The best shape of cluster for the infinite-U Hubbard model on the square-octagon lattice at n = 3/8

Spin-½ electrons move on an infinite two-dimensional lattice with sites A, B, C and D in each cell, and the operators c are projected so that no site is doubly occupied. Each cell's bonds, with the far end's cell offset in brackets, are of two types:
  α (in squares): A–B, A–D, B–C, C–D
  β (between squares): A–C(1,0), B–D(0,1)
Each site has three bonds.

  H = −Σ_bonds t T_ij,

with T_ij = Σ_σ (c†_iσ c_jσ + h.c.) and n_i = n_i↑ + n_i↓. Here t = 1. There are n = 3/8 electrons per site, or 3/2 per cell, and e is the ground-state energy per site.

Which of these clusters of seven sites gives the highest lower bound on e? Sites are named by position, so B10 is site B of cell (1,0).
  (a) A00 B00 A01 B01 D01 A02 D02
  (b) A00 B00 C00 A01 D01 C11 D11
  (c) A00 B00 C00 D01 B10 C10 D11
  (d) A00 B00 C00 A01 D01 B10 C10
  (e) A00 B00 A01 D01 B10 C10 C11
  (f) A00 B00 C00 A01 C01 D01 C10
  (g) A00 B00 C00 D00 A01 D01 C10
  (h) A00 B00 C00 D00 A01 C01 D01
  (i) A01 B10 A11 B11 C11 D11 D12

Bounds are rounded outwards (lower ones down, upper ones up). Gaps come from the printed numbers.

Averaging a ground state over the lattice's symmetries keeps its energy and gives equivalent terms equal means. All sites are equivalent. So if a cluster operator h has the same total coefficient, for each type of term, as one cell of H − μ Σ n_i, then 4e − 1.5μ = ⟨h⟩, which is at least the lowest level λ of h over all sectors of particle number and Sᶻ. Each bound has its own best μ, and a cluster's means refer to a mixture of the lowest states of h with the right density. A cell has four α bonds and two β bonds, so with the sites numbered as listed, equal weights are:
cluster | bonds | shape | weight of a bond (α, β) | of a site
(a) | α 12 34 35 67, β 25 47 | path | 1, 1 | 4/7
(b) | α 12 23 45 67, β 25 46 | tree | 1, 1 | 4/7
(c) | α 12 23 56, β 16 24 57 | tree | 4/3, 2/3 | 4/7
(d) | α 12 23 45 67, β 17 25 | tree | 1, 1 | 4/7
(e) | α 12 34 56, β 16 24 37 | path | 4/3, 2/3 | 4/7
(f) | α 12 23 46 56, β 17 26 | tree | 1, 1 | 4/7
(g) | α 12 14 23 34 56, β 17 26 | 4-ring, three dangling sites | 4/5, 1 | 4/7
(h) | α 12 14 23 34 57 67, β 27 | 4-ring, three dangling sites | 2/3, 2 | 4/7
(i) | α 34 36 45 56, β 15 26 47 | 4-ring, three dangling sites | 1, 2/3 | 4/7

Upper bounds come from trial states. Uncorrelated sites, filled at random, have energy 0. A Fermi sea with one fixed spin direction on each site (a net spin of 0.19 per site) gives e ≤ −0.6896. Separate strips holding 11/12 of the bonds, in matrix-product states of bond dimension 120, give e ≤ −0.7154. A gap is the distance from a lower bound to −0.7154, relative to the energy 0.7154 gained over the uncorrelated sites.

Each bound is at its best μ. N lists the particle numbers in one optimal mixture, with uncertified probabilities.
cluster | equal weights | optimized weights | gap | N | seconds
(a) | −0.9351 | −0.9058 | 27% | 2 (0.375), 3 (0.625) | 0.2
(b) | −0.9267 | −0.8893 | 24% | 2 (0.375), 3 (0.625) | 0.3
(c) | −0.9484 | −0.8878 | 24% | 2 (0.375), 3 (0.625) | 0.3
(d) | −0.9272 | −0.8768 | 23% | 2 (0.375), 3 (0.625) | 0.2
(e) | −0.9926 | −0.9348 | 31% | 2 (0.375), 3 (0.625) | 0.3
(f) | −0.9153 | −0.8523 | 19% | 2 (0.375), 3 (0.625) | 0.2
(g) | −0.8902 | −0.8485 | 19% | 2 (0.375), 3 (0.625) | 0.3
(h) | −0.9058 | −0.8442 | 18% | 2 (0.375), 3 (0.625) | 0.1
(i) | −0.8605 | −0.8298 | 16% | 2 (0.375), 3 (0.625) | 0.2

Cluster (i) is best either way. Here a cluster with more bonds always gives the better optimized bound. Reweighting helps (f) most, by 0.0630.

The weights of (e), at μ = −1.48, round to
  h = −1.97 T_12 − 1.28 T_34 − 0.75 T_56 − 0.79 T_16 − 1.01 T_24 − 0.2 T_37 + 1.4 n_1 + 1.47 n_2 + 0.8 n_3 + 1.07 n_4 + 0.42 n_5 + 0.69 n_6 + 0.07 n_7.
With 0, 1, 2, … electrons the lowest levels are about 0.00, −1.13, −1.519, −1.519, −1.33, −0.03, 2.16, 5.92. The proved minimum gives e ≥ [−1.5194 − 1.48 × 1.5]/4 ≥ −0.9349. A separate certificate, not shown, has less rounded coefficients, and its own minimum over all particle numbers gives −0.9348.

The weights of (h), at μ = −0.94, round to
  h = −1.96(T_12 + T_23)/2 − 0.52(T_14 + T_34)/2 − 1.52(T_57 + T_67)/2 − 2 T_27 + 0.6(n_1 + n_3)/2 + 1.49 n_2 + 0.15 n_4 + 0.24(n_5 + n_6)/2 + 1.28 n_7.
The levels are about 0.00, −1.52, −1.966, −1.967, −1.80, −1.24, −0.07, 3.76. The proved minimum gives e ≥ [−1.9671 − 0.94 × 1.5]/4 ≥ −0.8443. A separate certificate with less rounded coefficients gives −0.8442.

For (i), at μ = −0.78, h is the sum over rows of the coefficient times the average of the operators.
operators | equal share | mean at equal shares (uncertified) | optimized coefficient, rounded
T_ij on α bonds, total −4:
  T_34, T_36 | 1/2 | 0.62 | −1.39
  T_45, T_56 | 1/2 | 0.57 | −2.61
T_ij on β bonds, total −2:
  T_15 | 1/3 | 0.52 | −0.7
  T_26, T_47 | 2/3 | 0.54 | −1.3
n_i, total 3.12:
  n_1 | 1/7 | 0.19 | 0.04
  n_2, n_7 | 2/7 | 0.32 | 0.26
  n_3 | 1/7 | 0.41 | 0.2
  n_4, n_6 | 2/7 | 0.47 | 1.6
  n_5 | 1/7 | 0.46 | 1.02
The levels are about 0.00, −1.53, −2.149, −2.149, −2.03, −1.52, 0.04, 3.12. The proved minimum gives e ≥ [−2.1493 − 0.78 × 1.5]/4 ≥ −0.8299. A separate certificate with less rounded coefficients gives −0.8298. Equal weights let ⟨n_4⟩ exceed ⟨n_1⟩ by 0.28, and the optimum brings both to about 0.38.

The gap 0.1144 of (i) splits among the terms of H by the difference of their uncertified means:
term | coefficient per site | mean in the bound | in the best trial state | part of the gap
T_ij on α bonds | −1 | 0.55384 | 0.54218 | 0.0117
T_ij on β bonds | −0.5 | 0.55176 | 0.34658 | 0.1026
These approximate parts add up to 0.1143.

Two shapes can share H, each adding its own λ. Pairing (i) with (a), (b), (c), (d), (e), (f), (g) or (h) gains nothing at this precision.

Result: −0.8298 ≤ e ≤ −0.7154, a gap of 16%. The lower bound comes from the separate certificate for cluster (i). The best mean-field energy found, −0.6896, is too high by 0.0258 to 0.1402.